The anatomy of a DQG certificate for mercaptoacetylene (HCCSH), (10e, 9o)

The model geometry is planar Cs, with these bond lengths in Å: C1–C2 1.21; C2–S 1.69; C1–H1 1.07; S–H2 1.34. Angles: C2–C1–H1 180°, C1–C2–S 180°, H2–S–C2 99°. H is the Coulomb Hamiltonian of 10 electrons in the 9 natural orbitals of a ¹A′ CASSCF/def2-SVP solution, with 10 inner orbitals (9 a′, 1 a″) kept full. This finite model is defined by its integrals in double precision, and its lower bounds say nothing about the continuum.

Orbitals (Cs labels; main atomic weights):
1 (a″): S 3pπ
2 (a′): σ(C1–H1); H1 1s 42%, C1 2p 30%
3 (a′): σ(S–H2); S 3p 54%, H2 1s 40%
4 (a″): π(C1–C2); C1 2p 53%, C2 2p 46%
5 (a′): in-plane π(C1–C2); C2 2p 50%, C1 2p 48%
6 (a′): in-plane π*(C1–C2); C1 2p 52%, C2 2p 44%
7 (a″): π*(C1–C2); C2 2p 49%, C1 2p 46%
8 (a′): σ*(S–H2); H2 1s 48%, S 3p 38%
9 (a′): σ*(C1–H1); H1 1s 56%, C1 2s 25%

The determinant Φ with occupations |222220000⟩ lies at −474.1636 hartree. E is H's lowest singlet eigenvalue, in millihartree (mEh) from there, and −E will be called the correlation energy. Which spin and symmetry blocks of the D, Q and G conditions carry the lower bound, and which squares hold its slack?

Energy bounds are rounded outwards (lower ones down, upper ones up). The gaps and percentages that follow come from the printed numbers, except the channels' shares in Φ and Ψ, which are rounded to add up to 100%.

⟨H⟩ is linear in the one- and two-electron density matrices (the moments), so its minimum under conditions that every state obeys is a lower bound, here certified in interval arithmetic. The minimizing moments are called the optimum. With annihilators a, occupations n = a†a and their total N, ⟨B†B⟩ ≥ 0 for any linear combination B of monomials aa (D), a†a† (Q) or a†a (G). The moments are spin-invariant, and obey the sum rules ⟨X(N − 10)⟩ = ⟨XS_z⟩ = 0 for X = 1 or a†a. So the 10 electrons form 15 singlet and 30 triplet pairs, and the 8 holes 10 and 18. The singlet operators are P(p,q) = (a_p↑a_q↓ + a_q↑a_p↓)/√2, P(p,p) = a_p↑a_p↓ and C(p,q) = (a†_p↑a_q↑ + a†_p↓a_q↓)/√2, and the triplets are represented by R(p,q) = a_p↑a_q↑ and M(p,q) = a†_p↑a_q↓. Each condition thus splits into a singlet and a triplet channel, which are matrices with a row for each operator.

Full CI (2,688 ¹A′ functions) gives a state Ψ with the leading weights |222220000⟩ 0.920, |222111100⟩ 0.021, |222202000⟩ 0.017, |222020200⟩ 0.016, |220220020⟩ 0.0083, |202220002⟩ 0.0067 and occupations 1.999, 1.980, 1.978, 1.940, 1.936, 0.065, 0.061, 0.022, 0.019. Ψ proves E ≤ −106.61 and is numerically exact, so a lower bound's gap to that is its own slack. DQG gives E ≥ −116.14 in 1.0 s, a gap of 9.53 mEh, or 8.9% of the correlation energy.

The multipliers found write H − L = Σ w B†B, with L the bound and w ≥ 0 in mEh, up to the sum rules and the spin average. So in Φ the squares add up to −L = 116.14 mEh. These are the largest, with the leading terms of each normalized B (all such details are uncertified).
block | terms of B that annihilate Φ | its other terms | w | ⟨B†B⟩ in Φ | product
G singlet A′ | 0.40 C(8,8) − 0.38 C(9,9) + 0.34 C(5,6) + … | −0.38 C(2,2) + 0.38 C(3,3) + 0.22 C(1,1) − 0.13 C(4,4) + 0.10 C(6,5) + … | 1436 | 0.022 | 31.6
G singlet A′ | 0.41 C(4,7) − 0.37 C(5,6) + 0.29 C(8,8) + … | 0.27 C(3,3) − 0.25 C(4,4) − 0.24 C(5,5) + 0.17 C(2,2) − 0.12 C(6,5) + … | 781 | 0.028 | 21.9
G singlet A′ | 0.86 C(2,9) + 0.27 C(9,9) − 0.19 C(4,7) + … | 0.24 C(2,2) − 0.11 C(3,3) + 0.09 C(9,2) + 0.08 C(6,5) − 0.08 C(7,4) + … | 619 | 0.020 | 12.4
G triplet A′ | 0.85 M(2,9) − 0.38 M(2,2) − 0.16 M(9,9) + … | −0.09 M(9,2) + 0.05 M(7,4) − 0.04 M(6,5) + … | 680 | 0.012 | 8.16
That is 64% of the sum.

In Ψ they add up to the gap, and the bound would be exact if every B annihilated Ψ. These are the largest there.
block | terms of B that annihilate Φ | its other terms | w | ⟨B†B⟩ in Ψ | product
G singlet A′ | 0.41 C(4,7) − 0.37 C(5,6) + 0.29 C(8,8) + … | 0.27 C(3,3) − 0.25 C(4,4) − 0.24 C(5,5) + 0.17 C(2,2) − 0.12 C(6,5) + … | 781 | 0.0012 | 0.937
G singlet A′ | 0.40 C(8,8) − 0.38 C(9,9) + 0.34 C(5,6) + … | −0.38 C(2,2) + 0.38 C(3,3) + 0.22 C(1,1) − 0.13 C(4,4) + 0.10 C(6,5) + … | 1436 | 0.00063 | 0.905
G singlet A′ | 0.64 C(2,5) − 0.52 C(6,9) − 0.33 C(5,2) + … | −0.10 C(2,2) + 0.07 C(4,4) + 0.03 C(5,5) + 0.03 C(7,4) + 0.03 C(1,1) + … | 204 | 0.0035 | 0.714
G singlet A″ | 0.56 C(2,4) + 0.40 C(7,9) + 0.39 C(5,7) + … | none above 0.01 | 210 | 0.0028 | 0.588
That is 33% of the sum.

Each channel's share of those two sums, over all its squares before rounding, and the bound without it:
channel | rows | in Φ | in Ψ | E ≥ without it | factor on the gap
D singlet | 45 | 7% | 7% | −119.26 | ×1.33
D triplet | 36 | < 1% | 1% | −116.22 | ×1.01
Q singlet | 45 | 10% | 8% | −122.74 | ×1.69
Q triplet | 36 | < 1% | 5% | −116.89 | ×1.08
G singlet | 81 | 66% | 64% | −901 | ×83.4
G triplet | 81 | 17% | 15% | −127.5 | ×2.19

Without the G singlet, the optimum violates G, for example on orbitals 4 [π(C1–C2)], 7 [π*(C1–C2)], 8 [σ*(S–H2)] and 9 [σ*(C1–H1)]. Take B₁ = n₉↑, B₂ = n₈↓ and B₃ = a†₄↑a₇↑.
rounded mean of | Ψ | optimum
B₁†B₁ = n₉↑ | 0.009 | 0.447
B₂†B₂ = n₈↓ | 0.011 | 0.446
B₃†B₃ = (1−n₄↑)n₇↑ = n₇↑ − n₄↑n₇↑ | 0.028 | 0.247
B₁†B₂ = n₈↓n₉↑ | 0.000 | 0.431
B₁†B₃ = n₉↑a†₄↑a₇↑ | 0.000 | −0.232
B₂†B₃ = n₈↓a†₄↑a₇↑ | 0.000 | 0.156
For B = B₁ − B₂ + B₃, the last column gives ⟨B†B⟩ = 0.447 + 0.446 + 0.247 − 2×0.431 − 2×0.232 − 2×0.156 = −0.498, against 0.048 in Ψ.

Without the G triplet, the optimum violates G, for example on orbitals 2 [σ(C1–H1)], 4 [π(C1–C2)], 7 [π*(C1–C2)] and 9 [σ*(C1–H1)]. Take B₁ = a†₇↑a₄↓, B₂ = a†₄↑a₇↓ and B₃ = a†₂↑a₉↓.
rounded mean of | Ψ | optimum
B₁†B₁ = n₄↓(1−n₇↑) = n₄↓ − n₄↓n₇↑ | 0.958 | 0.957
B₂†B₂ = (1−n₄↑)n₇↓ = n₇↓ − n₄↑n₇↓ | 0.019 | 0.024
B₃†B₃ = (1−n₂↑)n₉↓ = n₉↓ − n₂↑n₉↓ | 0.008 | 0.016
B₁†B₂ = a†₄↓a₇↑a†₄↑a₇↓ = −a†₄↑a†₄↓a₇↓a₇↑ | 0.129 | 0.153
B₁†B₃ = a†₄↓a₇↑a†₂↑a₉↓ = −a†₂↑a†₄↓a₉↓a₇↑ | −0.022 | −0.075
B₂†B₃ = a†₇↓a₄↑a†₂↑a₉↓ = −a†₂↑a†₇↓a₉↓a₄↑ | −0.005 | −0.001
For B = B₁ − 4B₂ + 3B₃, the last column gives ⟨B†B⟩ = 0.957 + 16×0.024 + 9×0.016 − 8×0.153 − 6×0.075 + 24×0.001 = −0.165, against 0.290 in Ψ.

Without the Q singlet, the optimum violates Q, for example on orbitals 2 [σ(C1–H1)], 5 [in-plane π(C1–C2)] and 6 [in-plane π*(C1–C2)]. Take B₁ = a†₆↑a†₆↓, B₂ = a†₅↑a†₅↓ and B₃ = a†₂↑a†₂↓.
rounded mean of | Ψ | optimum
B₁†B₁ = (1−n₆↑)(1−n₆↓) = 1 − n₆↑ − n₆↓ + n₆↑n₆↓ | 0.955 | 0.953
B₂†B₂ = (1−n₅↑)(1−n₅↓) = 1 − n₅↑ − n₅↓ + n₅↑n₅↓ | 0.019 | 0.018
B₃†B₃ = (1−n₂↑)(1−n₂↓) = 1 − n₂↑ − n₂↓ + n₂↑n₂↓ | 0.008 | 0.011
B₁†B₂ = a₆↓a₆↑a†₅↑a†₅↓ = a†₅↑a†₅↓a₆↓a₆↑ | −0.132 | −0.146
B₁†B₃ = a₆↓a₆↑a†₂↑a†₂↓ = a†₂↑a†₂↓a₆↓a₆↑ | −0.018 | −0.078
B₂†B₃ = a₅↓a₅↑a†₂↑a†₂↓ = a†₂↑a†₂↓a₅↓a₅↑ | 0.003 | −0.006
For B = B₁ + 4B₂ + 3B₃, the last column gives ⟨B†B⟩ = 0.953 + 16×0.018 + 9×0.011 − 8×0.146 − 6×0.078 − 24×0.006 = −0.440, against 0.239 in Ψ.

Without the D singlet, the optimum violates D, for example on orbitals 5 [in-plane π(C1–C2)], 6 [in-plane π*(C1–C2)] and 9 [σ*(C1–H1)]. Take B₁ = a₅↓a₅↑, B₂ = a₆↓a₆↑ and B₃ = a₉↓a₉↑.
rounded mean of | Ψ | optimum
B₁†B₁ = n₅↑n₅↓ | 0.956 | 0.955
B₂†B₂ = n₆↑n₆↓ | 0.020 | 0.021
B₃†B₃ = n₉↑n₉↓ | 0.007 | 0.011
B₁†B₂ = a†₅↑a†₅↓a₆↓a₆↑ | −0.132 | −0.147
B₁†B₃ = a†₅↑a†₅↓a₉↓a₉↑ | −0.005 | −0.017
B₂†B₃ = a†₆↑a†₆↓a₉↓a₉↑ | 0.002 | −0.011
For B = B₁ + 5B₂ + 3B₃, the last column gives ⟨B†B⟩ = 0.955 + 25×0.021 + 9×0.011 − 10×0.147 − 6×0.017 − 30×0.011 = −0.323, against 0.229 in Ψ.

Without the Q triplet, the optimum violates Q, for example on orbitals 1 [S 3pπ], 3 [σ(S–H2)], 4 [π(C1–C2)], 5 [in-plane π(C1–C2)], 6 [in-plane π*(C1–C2)] and 7 [π*(C1–C2)]. Take B₁ = a†₆↑a†₇↑, B₂ = a†₄↑a†₅↑ and B₃ = a†₁↑a†₃↑.
rounded mean of | Ψ | optimum
B₁†B₁ = (1−n₆↑)(1−n₇↑) = 1 − n₆↑ − n₇↑ + n₆↑n₇↑ | 0.9416 | 0.9365
B₂†B₂ = (1−n₄↑)(1−n₅↑) = 1 − n₄↑ − n₅↑ + n₄↑n₅↑ | 0.0046 | 0.0042
B₃†B₃ = (1−n₁↑)(1−n₃↑) = 1 − n₁↑ − n₃↑ + n₁↑n₃↑ | 0.0000 | 0.0007
B₁†B₂ = a₇↑a₆↑a†₄↑a†₅↑ = a†₄↑a†₅↑a₇↑a₆↑ | −0.0547 | −0.0658
B₁†B₃ = a₇↑a₆↑a†₁↑a†₃↑ = a†₁↑a†₃↑a₇↑a₆↑ | 0.0037 | 0.0303
B₂†B₃ = a₅↑a₄↑a†₁↑a†₃↑ = a†₁↑a†₃↑a₅↑a₄↑ | −0.0002 | 0.0008
For B = B₁ + 7B₂ − 7B₃, the last column gives ⟨B†B⟩ = 0.9365 + 49×0.0042 + 49×0.0007 − 14×0.0658 − 14×0.0303 − 98×0.0008 = −0.2472, against 0.3690 in Ψ.

Dropping a single symmetry block of G gives these lower bounds, and factors on the gap.
symmetry | rows | singlet | triplet
A′ | 45 | −894 (×82.6) | −127.4 (×2.18)
A″ | 36 | −122.56 (×1.67) | −116.19 (×1.01)